The order of the low levels of OH⁷⁺ at R = 0.4 bohr

Two electrons move in the continuum around fixed nuclei: O and H are a distance R apart, where R = 0.4. In atomic units Ĥ = h₁ + h₂ + 1/r₁₂, with h = −∇²/2 − 8/r_O − 1/r_H. Energies omit the nuclear repulsion, 8/0.4 = 20. The point group is C∞v, of whose rotations about the z axis only multiples of 45° are used to sort the states. Levels are numbered 1¹Σ⁺, 2¹Σ⁺, … in each sector. How much of their order can be proved?

Bounds are rounded outwards (lower ones down, upper ones up). Gaps come from the printed numbers.

The states of h below −2.1 are counted by the eigenvalues above 1 of its Birman–Schwinger kernel. Expanding that in 1300 Sturmians, with a bound on the rest, shows that eigenvalue number 31 is at most 0.886, so there are only 30: 10×σ + 6×π + 3×δ + φ. Gaussian orbitals |i⟩ approximate those, and 3×π + 5×σ + δ more allow for correlation. Bounds on their residuals prove h ≥ Σ eᵢ|i⟩⟨i| − 2.1(1 − P), where P projects on all 43. These are the main ones used below, with their radius about the centre of charge, their mean inverse distance from each kind of centre (which shows where they sit) and their e:

orbital | √⟨r²⟩ | ⟨1/r_O⟩ | ⟨1/r_H⟩ | e
1σ | 0.219 | 8.00 | 2.53 | −34.509
2σ | 0.610 | 2.27 | 2.93 | −10.664
1π | 0.641 | 2.12 | 1.68 | −9.627
3σ | 0.768 | 2.08 | 1.24 | −9.217
4σ | 1.5 | 1.00 | 1.15 | −4.628
5σ | 1.2 | 1.03 | 1.11 | −4.587
2π | 1.3 | 1.00 | 1.03 | −4.524
1δ | 1.3 | 0.98 | 0.92 | −4.437
3π | 1.5 | 0.96 | 0.83 | −4.354
6σ | 1.7 | 0.94 | 0.68 | −4.217

Without repulsion a configuration has its bare energy, the sum of its e. A state with an electron outside P is only known to lie above −34.509 − 2.1 = −36.609, a ceiling on every bound from these orbitals. Bazley's projection restores part of the repulsion: by Cauchy–Schwarz, 1/r₁₂ is at least the operator that is (Q r₁₂ Q)⁻¹ on a set Q of configurations and 0 elsewhere, so that replacement lowers every level. Here Q holds all 1849 products, and the true Ĥ in the same space gives upper bounds (14 s). Each gap is relative to the level's distance below the one-electron ion at −34.505.

level | leading configuration (uncertified) | its bare energy | lower | upper | gap
1¹Σ⁺ | (1σ)² over 99% | −34.509 − 34.509 = −69.018 | −64.486 | −64.150 | 1.1%
1³Σ⁺ | 1σ 2σ 98% | −34.509 − 10.664 = −45.173 | −43.352 | −43.328 | 0.27%
2¹Σ⁺ | 1σ 2σ 98% | −34.509 − 10.664 = −45.173 | −43.076 | −42.990 | 1.0%
1³Π | 1σ 1π 99% | −34.509 − 9.627 = −44.136 | −42.326 | −42.302 | 0.31%
2³Σ⁺ | 1σ 3σ 98% | −34.509 − 9.217 = −43.726 | −42.150 | −42.132 | 0.24%
1¹Π | 1σ 1π 98% | −34.509 − 9.627 = −44.136 | −42.133 | −42.069 | 0.85%
3¹Σ⁺ | 1σ 3σ 97% | −34.509 − 9.217 = −43.726 | −41.922 | −41.856 | 0.90%
3³Σ⁺ | 1σ 4σ 93% | −34.509 − 4.628 = −39.137 | −38.282 | −38.259 | 0.61%
4¹Σ⁺ | 1σ 4σ 95% | −34.509 − 4.628 = −39.137 | −38.221 | −38.176 | 1.2%
4³Σ⁺ | 1σ 5σ 94% | −34.509 − 4.587 = −39.096 | −38.150 | −38.113 | 1.0%
5¹Σ⁺ | 1σ 5σ 97% | −34.509 − 4.587 = −39.096 | −38.144 | −38.103 | 1.1%
2³Π | 1σ 2π 96% | −34.509 − 4.524 = −39.033 | −38.109 | −38.075 | 0.95%
2¹Π | 1σ 2π 97% | −34.509 − 4.524 = −39.033 | −38.102 | −38.065 | 1.0%
1³Δ | 1σ 1δ 97% | −34.509 − 4.437 = −38.946 | −38.041 | −38.006 | 1.0%
1¹Δ | 1σ 1δ 97% | −34.509 − 4.437 = −38.946 | −38.038 | −38.003 | 1.0%
3³Π | 1σ 3π 95% | −34.509 − 4.354 = −38.863 | −38.010 | −37.987 | 0.66%
3¹Π | 1σ 3π 94% | −34.509 − 4.354 = −38.863 | −37.963 | −37.925 | 1.1%
5³Σ⁺ | 1σ 6σ 96% | −34.509 − 4.217 = −38.726 | −37.945 | −37.924 | 0.61%

The same calculation puts every other level at −37.886 or above, so exactly 5·1 + 4·2 + 5·3 + 4·6 = 52 states lie lower, counting each level's spin and spatial degeneracy. The proved order is 1¹Σ⁺ < 1³Σ⁺ < 2¹Σ⁺ < 1³Π < {2³Σ⁺, 1¹Π} < 3¹Σ⁺ < 3³Σ⁺ < 4¹Σ⁺ < {4³Σ⁺, 5¹Σ⁺, 2³Π, 2¹Π} < {1³Δ, 1¹Δ, 3³Π} < {3¹Π, 5³Σ⁺}, with chains of overlapping enclosures in braces. Within braces, 4³Σ⁺ lies below 2³Π and 2¹Π; 5¹Σ⁺ lies below 2¹Π.

Separate Temple–Lehmann bounds with correlated Gaussians narrow 1¹Σ⁺ to [−64.1598266, −64.1598007], 1³Σ⁺ to [−43.33321, −43.33134], 2¹Σ⁺ to [−42.99800, −42.99713], 1³Π to [−42.30621, −42.30454] and 3¹Σ⁺ to [−41.86148, −41.86070].

Where one configuration makes up at least half of both a triplet and a singlet of the same symmetry, the best of these enclosures test Hund's rule. The means are those of the pure configuration in each spin:

configuration | levels | ⟨r₁₂⟩ | ⟨1/r₁₂⟩ | singlet − triplet | lower level
1σ 2σ | 1³Σ⁺, 2¹Σ⁺ | 0.628, 0.591 | 1.90, 2.31 | [0.33334, 0.33608] | triplet
1σ 1π | 1³Π, 1¹Π | 0.637, 0.600 | 1.89, 2.20 | [0.17154, 0.23721] | triplet
1σ 3σ | 2³Σ⁺, 3¹Σ⁺ | 0.731, 0.714 | 1.63, 1.97 | [0.27052, 0.28930] | triplet
1σ 4σ | 3³Σ⁺, 4¹Σ⁺ | 1.40, 1.39 | 0.909, 0.994 | [0.038, 0.106] | triplet
1σ 5σ | 4³Σ⁺, 5¹Σ⁺ | 1.18, 1.18 | 1.02, 1.04 | [−0.031, 0.047] | undecided
1σ 2π | 2³Π, 2¹Π | 1.19, 1.19 | 0.996, 1.01 | [−0.027, 0.044] | undecided
1σ 1δ | 1³Δ, 1¹Δ | 1.20, 1.20 | 0.976, 0.981 | [−0.032, 0.038] | undecided
1σ 3π | 3³Π, 3¹Π | 1.44, 1.43 | 0.901, 0.978 | [0.024, 0.085] | triplet